Lowest level of a quantum-well structure with 350 meV barriers

In this cross-section the outer rectangles reach to infinity. The inner columns are 6, 6 and 4 nm wide, and the inner rows, from the top, 6, 5 and 5 nm high.

  1    2    3    4    5
  6   [7]  [8]  [9]  10
 11  [12] [13]  14   15
[16] [17]  18   19   20
 21   22   23   24   25

Brackets mark the well material, with V = 0 and effective mass m = 0.067. Elsewhere V = 350 meV and m = 0.1. Bound the lowest level E of −∇·c∇ + V in the plane, where c = (38.1/m) meV·nm², and its binding energy below the continuum of the quantum wells. Then bound the probabilities of some well-occupied rectangles.

Bounds, including those on the binding energy and probabilities, are rounded outwards (lower ones down, upper ones up). Gaps, binding energies and the probabilities' ranges come from the printed bounds.

In meV and nm, c = 568.7 in the well and 381.0 outside. Motion along any one column or row costs at least that line's one-dimensional lowest level ε.

line | well widths | ε ≥
column 1, 6, 11, 16, 21 | 5 nm | 84.8
column 2, 7, 12, 17, 22 | 16 nm | 15.3
column 3, 8, 13, 18, 23 | 11 nm | 28.1
column 4, 9, 14, 19, 24 | 6 nm | 67.4
column 5, 10, 15, 20, 25 | no well | 350
row 1, 2, 3, 4, 5 | no well | 350
row 6, 7, 8, 9, 10 | 16 nm | 15.3
row 11, 12, 13, 14, 15 | 12 nm | 24.5
row 16, 17, 18, 19, 20 | unbounded | 0
row 21, 22, 23, 24, 25 | no well | 350

The outermost lines put the continuum's edge between 84.889 and 84.890. With ε as the potential along the other axis, and the smaller c throughout, the adiabatic bound is E ≥ 33.6 by columns and 27.3 by rows. Hard walls around a 12×11 nm rectangle give E ≤ 568.7×265π²/17424 ≤ 85.4, too high to show binding.

Hersch's method gives each shared border its own number p, and adds p∫ψ² over that border to the energy on one side and −p∫ψ² on the other, which changes nothing in total. Each rectangle then separates into intervals with these Robin coefficients at their ends (c∂ψ/∂n + pψ = 0), and E is at least the lowest rectangle's level. The table gives each interval's two coefficients and its ground state, with rounded constants and coordinates measured within the rectangle, and adds up the exact levels, each rounded down.

rectangle | x ends: ground state | y ends: ground state | level ≥
1 | (open, −224): exp(0.588x) | (−258, open): exp(−0.677y) | 350 − 131.7 − 174.8 = 43.5
2 | (224, −8): sin(0.191x + 0.31) | (−348, open): exp(−0.913y) | 350 + 13.9 − 317.9 = 46.0
3 | (8, 52): cos(0.148x − 0.14) | (−346, open): exp(−0.908y) | 350 + 8.3 − 314.3 = 44.0
4 | (−52, 244): sin(0.151(4−x) + 0.23) | (−346, open): exp(−0.908y) | 350 + 8.7 − 314.3 = 44.4
5 | (−244, open): exp(−0.640x) | (−238, open): exp(−0.625y) | 350 − 156.3 − 148.7 = 45.0
6 | (open, −356): exp(0.934x) | (54, 258): sin(0.276(6−y) + 0.39) | 350 − 332.7 + 29.0 = 46.3
7 | (356, −8): sin(0.199x + 0.31) | (−12, 348): sin(0.193(6−y) + 0.31) | 22.4 + 21.1 = 43.5
8 | (8, 124): cos(0.167x − 0.084) | (12, 346): sin(0.220(6−y) + 0.35) | 15.8 + 27.5 = 43.3
9 | (−124, 368): sinh(0.147(4−x) + 0.23) | (176, 346): sin(0.313(6−y) + 0.47) | −12.4 + 55.6 = 43.2
10 | (−368, open): exp(−0.966x) | (288, 238): sin(0.362y + 0.45) | 350 − 355.5 + 49.8 = 44.3
11 | (open, −300): exp(0.787x) | (−154, −54): cosh(0.427(5−y) − 0.34) | 350 − 236.3 − 69.6 = 44.1
12 | (300, 20): sin(0.222x + 0.40) | (76, 12): cos(0.163y − 0.69) | 27.9 + 15.1 = 43.0
13 | (−20, 292): sin(0.174(6−x) + 0.33) | (288, −12): sin(0.214y + 0.40) | 17.2 + 26.1 = 43.3
14 | (−292, 184): cosh(0.767(4−x) + 0.74) | (276, −176): sinh(0.460y + 0.75) | 350 − 224.3 − 80.6 = 45.1
15 | (−184, open): exp(−0.483x) | (70, −288): cosh(0.756y + 0.25) | 350 − 88.9 − 218.0 = 43.1
16 | (open, −116): exp(0.204x) | (338, 154): sin(0.343y + 0.52) | −23.7 + 66.9 = 43.2
17 | (116, 184): cos(0.260x − 0.67) | (358, −76): sin(0.0905y + 0.14) | 38.4 + 4.6 = 43.0
18 | (−184, 202): sinh(0.483(6−x) + 1.5) | (118, −288): cosh(0.756y + 0.44) | 350 − 88.9 − 217.9 = 43.2
19 | (−202, 338): sinh(0.526(4−x) + 0.68) | (342, −276): sinh(0.724y + 1.1) | 350 − 105.5 − 199.9 = 44.6
20 | (−338, open): exp(−0.887x) | (312, −70): sinh(0.107y + 0.13) | 350 − 299.9 − 4.4 = 45.7
21 | (open, −50): exp(0.131x) | (open, −338): exp(0.887y) | 350 − 6.6 − 299.9 = 43.5
22 | (50, 320): sin(0.281(6−x) + 0.32) | (open, −358): exp(0.940y) | 350 + 30.0 − 336.4 = 43.6
23 | (−320, 52): cosh(0.840(6−x) + 0.16) | (open, −118): exp(0.310y) | 350 − 268.8 − 36.6 = 44.6
24 | (−52, 136): sin(0.0703(4−x) + 0.19) | (open, −342): exp(0.898y) | 350 + 1.8 − 307.0 = 44.8
25 | (−136, open): exp(−0.357x) | (open, −312): exp(0.819y) | 350 − 48.6 − 255.5 = 45.9

Hence E ≥ 43.0, set by rectangles 12 and 17. Subdividing tightens this. Each row below uses the optimal p on its grid for the lower bound, and Rayleigh–Ritz with piecewise biquadratic functions for the upper one. Those end in exponential tails.

parts per inner side | per open side | numbers p | lower | upper | gap/binding | time
1 | 1 | 40 | 43.34 | 47.71 | 11% | 10 ms
2 | 2 | 180 | 44.39 | 45.16 | 1.9% | 30 ms
4 | 4 | 760 | 44.78 | 44.97 | 0.48% | 0.1 s
8 | 8 | 3120 | 44.898 | 44.943 | 0.11% | 0.7 s
16 | 17 | 13284 | 44.929 | 44.942 | 0.033% | 3.0 s

It binds by 39.947 to 39.961 meV (the table divides by the first), where the adiabatic bound allows 51.3 and the certificate 41.9.

Add a potential ±v where the ground state has probability P. As a trial state it gives E(±v) ≤ E ± vP, so with E ≤ 44.942, Hersch's lower bounds on E(+v) and E(−v) confine P.

place | v | E(+v) ≥ | E(−v) ≥ | proved range of P | best trial state
8 | 2 | 45.390 | 44.390 | 22.4% to 27.6% | 25.0%
12 | 5 | 46.007 | 43.716 | 21.3% to 24.6% | 22.9%
7 | 5 | 45.881 | 43.847 | 18.7% to 21.9% | 20.4%
13 | 5 | 45.830 | 43.915 | 17.7% to 20.6% | 19.1%
the barrier | 5 | 45.047 | 44.746 | 2.1% to 4.0% | 3.0%